A spin glass with unequal bonds on the honeycomb lattice, repeating every 32 sites

The infinite honeycomb lattice consists of the integer points (x, y) with x − y not divisible by 3, with metric R² = x² + xy + y². Spins σ = ±1 have H = −Σ J σσ′, with bonds on the pairs at R² = 1. The couplings have periods (4,4) and (−4,8). A cell's sites are a (1,0), b (0,1), c (2,1), d (0,2), e (1,2), f (3,2), g (−1,3), h (1,3), i (2,3), j (4,3), k (−1,4), l (0,4), m (2,4), n (3,4), o (−2,5), p (0,5), q (1,5), r (3,5), s (−2,6), t (−1,6), u (1,6), v (2,6), w (−3,7), x (−1,7), y (0,7), z (2,7), A (−2,8), B (0,8), C (1,8), D (−1,9), F (1,9), G (0,10). Two letters name a bond, which may cross into the next cell. Unless listed, J = 1.

Sample 1: J = −1 on dg, fG, gk, hl, jn, mq, os, pq, uv, BC; J = −2 on bd; J = 2 on gz, jG, rv, vz, zC; J = −3 on ce; J = 3 on de, hi, kl, ko, mn, tx, xy, BD, CF, FG.
Sample 2: J = −1 on ce, cD, fD, im, jG, st, sw, uy, CF; J = −2 on dg, mq, BD; J = 2 on aw, br, fi, fG, hi, uv; J = −3 on ab, de, hl, jw, vz; J = 3 on aA, cA, jn, lp, nr, xy, yB.
Sample 3: J = −1 on aw, dg, fi, jw, pt, sw; J = −2 on lp; J = 2 on hl, im, nr, qu, rv, BC; J = −3 on cA, fG, yB; J = 3 on aA, ce, hi, jn, ko, mq, st, tx, xy, xA, CF.
Sample 4: J = −1 on aA, cA, cD, de, eh, im, jw, ko, os, qu, rv, uy, BC, BD; J = −2 on st, FG; J = 2 on fG, lp, mn, oF; J = −3 on nr, tx, xA; J = 3 on ab, bd, mq, pq, sw, CF.

Bound each sample's ground-state energy per cell, E₀, over all configurations of the infinite lattice.

Per cell, E = −S + 2W, where S is the sum of the strengths |J|, and W is that sum over the broken (positive) terms. A loop with a negative product of J is frustrated: it must break a bond. If such loops are weighted so that those through each term add to at most its strength, their total weight is at most W. Those tried here repeat no letter, and loops must close in the infinite lattice.

Sample 1 has S = 76. Its shortest candidates have 6 terms (abrnjw, cehifD, dehlkg, gkoFCz, himqpl, jwsoFG, klptso, pquyxt), and the best weights give W ≥ 9/2. Breaking cD, gk, jw in every cell and lp, pq, pt in 1/2 of the cells would pay for these, but gives cehifDByxA no break. Allowing up to 10, 12 terms (32, 52 candidates) gives 9/2, 5.
The certificate puts weight 1 on abrnjw, cehifD, gkoFCz; 1/2 on himqpl, klptso, pquyxt, himquyxtsokl. So E₀ ≥ −76 + 2·5 = −66.
Setting σ = +1 only on d, e, j, q, s, t, u, w, x, y, A, B, D, and reversing all spins with each step of (−4,8), breaks eh, gk, hl, jw, pt, so W = 5 and E₀ = −66. The shortest loops proved 90% of W.

Sample 2 has S = 81. Its shortest candidates have 6 terms (abdecA, cehifD, dehlkg, fDBCFG, gkoFCz, himqpl, jwsoFG, klptso, mnrvuq, pquyxt), and the best weights give W ≥ 11/2. Breaking ce, mn, pq, FG in every cell and gk, kl, ko in 1/2 of the cells would pay for these, but gives fimquvrnjG no break. Allowing up to 10, 12, 14 terms (34, 54, 138 candidates) gives 11/2, 11/2, 6.
The certificate puts weight 1 on himqpl; 1/2 on abdecA, cehifD, dehlkg, fDBCFG, gkoFCz, jwsoFG, klptso, mnrvuq, bdgzvuqmnr, fihlptxyuvrnjG. So E₀ ≥ −81 + 2·6 = −69.
Setting σ = +1 only on b, d, j, k, l, m, n, o, p, r, s, u, v, D, F breaks ce, gk, pq, pt, qu, FG, so W = 6 and E₀ = −69. The shortest loops proved 92% of W.

Sample 3 has S = 83. Its shortest candidates have 6 terms (abdecA, bdgzvr, cehifD, dehlkg, fDBCFG, himqpl, pquyxt, uvzCBy), and the best weights give W ≥ 4.
The certificate puts weight 1 on dehlkg, fDBCFG, himqpl, uvzCBy. So E₀ ≥ −83 + 2·4 = −75.
Setting σ = +1 only on a, b, d, f, p, w, z, B, C, D, F, G, and reversing all spins with each step of (4,4) or (−4,8), breaks de, fD, pq, vz, so W = 4 and E₀ = −75.

Sample 4 has S = 72. Its shortest candidates have 6 terms (abdecA, bdgzvr, fDBCFG, fimnjG, gkoFCz, himqpl, jwsoFG, klptso, mnrvuq, pquyxt), and the best weights give W ≥ 6.
The certificate puts weight 1 on abdecA, fDBCFG, gkoFCz, himqpl, jwsoFG, pquyxt. So E₀ ≥ −72 + 2·6 = −60.
Setting σ = +1 only on e, o, r, s, w, x, y, B, G, and reversing all spins with each step of (4,4) or (−4,8), breaks ce, fD, gz, im, os, qu, so W = 6 and E₀ = −60.

All this took 0.5 s, with the cell's loops already listed.